The Hartree–Fock weight in KrF⁺, from energy moments

KrF⁺ has a bond of 1.74 Å, with z pointing from Kr to F. Ĥ is the Coulomb Hamiltonian of 10 electrons (34 more are frozen) in 8 orbitals: 4π⁴ 10σ² 5π⁴ of Hartree–Fock (RHF) in cc-pVTZ, and the span of their 3 most occupied MP2 natural virtuals. Its rounded integrals define a finite-basis problem, not the continuum one. Energies are in mEh, with totals counted from E(RHF) = −2850.958 Eh. The Fock levels are 4π −1054 (84% on F), 10σ −1020 (53% on F), 5π −877 (84% on Kr), 11σ −195 (53% on Kr) and 6π 712. Percentages are uncertified weights of orbitals on atoms and, below, of vectors in excitations i → a of the RHF determinant (only the largest are listed).

ψ is the lowest of 326 ¹A₁ states (in C₂v), with energy E₀. Bound w = |⟨Φ|ψ⟩|², for the RHF determinant Φ, from its Lanczos coefficients a_k (diagonal) and b_k, which encode its energy moments, and a sharp floor under the second level. Bounds are rounded outwards. Widths are taken from the printed bounds; other table entries, intermediate steps and diagnostics use unrounded values.

As exceptions, (V/D)², the share of the variance and the share of the slack come from the printed numbers.

The second ¹A₁ level (47% 4π 5π → 11σ²), rounded down, is β = 382. A verified Cholesky factorization of Ĥ − β plus a rank-one term proves that only ψ lies below it (this step needs the whole matrix, and is not timed below). So w is Φ's whole weight below 382. These are the heaviest excitations in ψ, each with the norm V and mean energy D of its part of ĤΦ, and the first-order weight (V/D)² (all uncertified):
excitation | coupling V | energy D | (V/D)² | weight in ψ
10σ² → 11σ² | 201 | 972 | 0.043 | 0.024
4π 10σ → 11σ 6π | 242 | 2259 | 0.011 | 0.0064
10σ 5π → 11σ 6π | 211 | 2059 | 0.011 | 0.0063
4π² → 6π² | 242 | 3048 | 0.0063 | 0.0050
5π² → 6π² | 119 | 2828 | 0.0018 | 0.0013

Their V² make up 92% of the variance, b₁² = 485.96². With a₁ = 0, Cantelli's inequality gives w ≥ 382²/(382² + 485.96²) ≈ 0.381. Next, a₂ = 2781.38, so the Ritz values are 1390.69 ∓ √(1390.69² + 485.96²) = −82.46 and 2863.84. As E₀ is below the first, averaging (Ĥ − 2863.84)² in Φ gives w ≤ (485.96² + 2863.84²)/2946.30² ≈ 0.973 (Gauss). For the other side, the pivots of the Lanczos matrix minus β start from d₁ = −382, with d₂ = 2781.38 − 382 + 485.96²/382 = 3017.6. Closing the chain with a* = β + b₂²/d₂ = 382 + 1161.98²/3017.6 = 829.4 makes β an eigenvalue, with the levels −151.7, 382 and 3380.5 (Gauss–Radau) and the lowest eigenvector (1, −0.3121, 0.3697). No spectrum with these moments has less weight below β (Chebyshev–Markov–Stieltjes), so w ≥ 1/(1 + 0.3121² + 0.3697²) ≈ 0.810.

Repeating this for 10 steps (1 ms to find a_k and b_k), the lowest levels also enclose E₀ (Lehmann, Ritz). The last column uses the uncertified w = 0.95141:
k | a_k | b_k | d_k | a* | E₀ ≥ | E₀ ≤ | w ≥ | w ≤ | width/(1 − w)
1 | 0 | 486 | −382 | −236 | −618.3 | 0 | 0.381 | 1 | 13
2 | 2781 | 1162 | 3018 | 829 | −151.7 | −82.4 | 0.810 | 0.973 | 3.4
3 | 4265 | 2273 | 3435 | 1886 | −110.6 | −92.1 | 0.907 | 0.963 | 1.2
4 | 4565 | 2296 | 2679 | 2351 | −102.7 | −95.9 | 0.931 | 0.957 | 0.54
5 | 5439 | 1893 | 3088 | 1542 | −99.3 | −97.4 | 0.9449 | 0.9533 | 0.17
6 | 4276 | 1751 | 2734 | 1503 | −98.30 | −97.81 | 0.9494 | 0.9521 | 0.056
7 | 3964 | 1279 | 2461 | 1046 | −98.014 | −97.924 | 0.95103 | 0.95158 | 0.011
8 | 4144 | 2342 | 3098 | 2153 | −97.968 | −97.939 | 0.95131 | 0.95151 | 0.0041
9 | 4289 | 2615 | 2136 | 3584 | −97.961 | −97.947 | 0.951368 | 0.951468 | 0.0021
10 | 5823 | 2221 | 2239 | 2586 | −97.9573 | −97.9520 | 0.951391 | 0.951436 | 0.00093

At k = 3, 79% of the slack is in the lower bound, whose spectrum puts 0.065 at 382. The true second level has no weight, and the heaviest excited levels have 0.016 at 921 (61% 10σ² → 11σ²), 0.0073 at 2084 (57% 4π 10σ → 11σ 6π) and 0.0069 at 2968 (37% 4π² → 6π²), uncertified. Lowering β to 142 or −2 would leave w ≥ 0.791 or 0.401. Knowing E₀ = −97.96 would give Eckart's w ≥ 382/479.96 ≈ 0.795, and Gordon's w ≤ 1/(1 + (97.96/485.96)²) ≈ 0.961, and then [0.930, 0.955] at k = 2, [0.9444, 0.9524] at k = 3 and [0.9488, 0.9517] at k = 4.

Varying Kr–F, with new orbitals each time:
Kr–F | b₁ | a₂ | b₂ | β | w ≥ (Cantelli) | w at k = 2 | w later | heaviest excitation
1.50 Å | 483 | 3083 | 1064 | 706 | 0.681 | [0.926, 0.978] | [0.9667, 0.9710] at k = 4 | 0.78% 10σ² → 11σ²
1.74 Å | 486 | 2781 | 1162 | 382 | 0.381 | [0.810, 0.973] | [0.9494, 0.9521] at k = 6 | 2.4% 10σ² → 11σ²
2.00 Å | 467 | 2562 | 1270 | 129 | 0.070 | [0.451, 0.970] | [0.9072, 0.9107] at k = 8 | 6.4% 10σ² → 11σ²
2.30 Å | 440 | 2474 | 1383 | −26 | none | [0.028, 0.972] | [0.8194, 0.8230] at k = 12 | 13% 10σ² → 11σ²
2.80 Å | 400 | 2490 | 1524 | −135 | none | [0, 0.977] | [0.6195, 0.6223] at k = 17 | 24% 10σ² → 11σ²

So w falls at each step from 1.50 Å to 2.80 Å.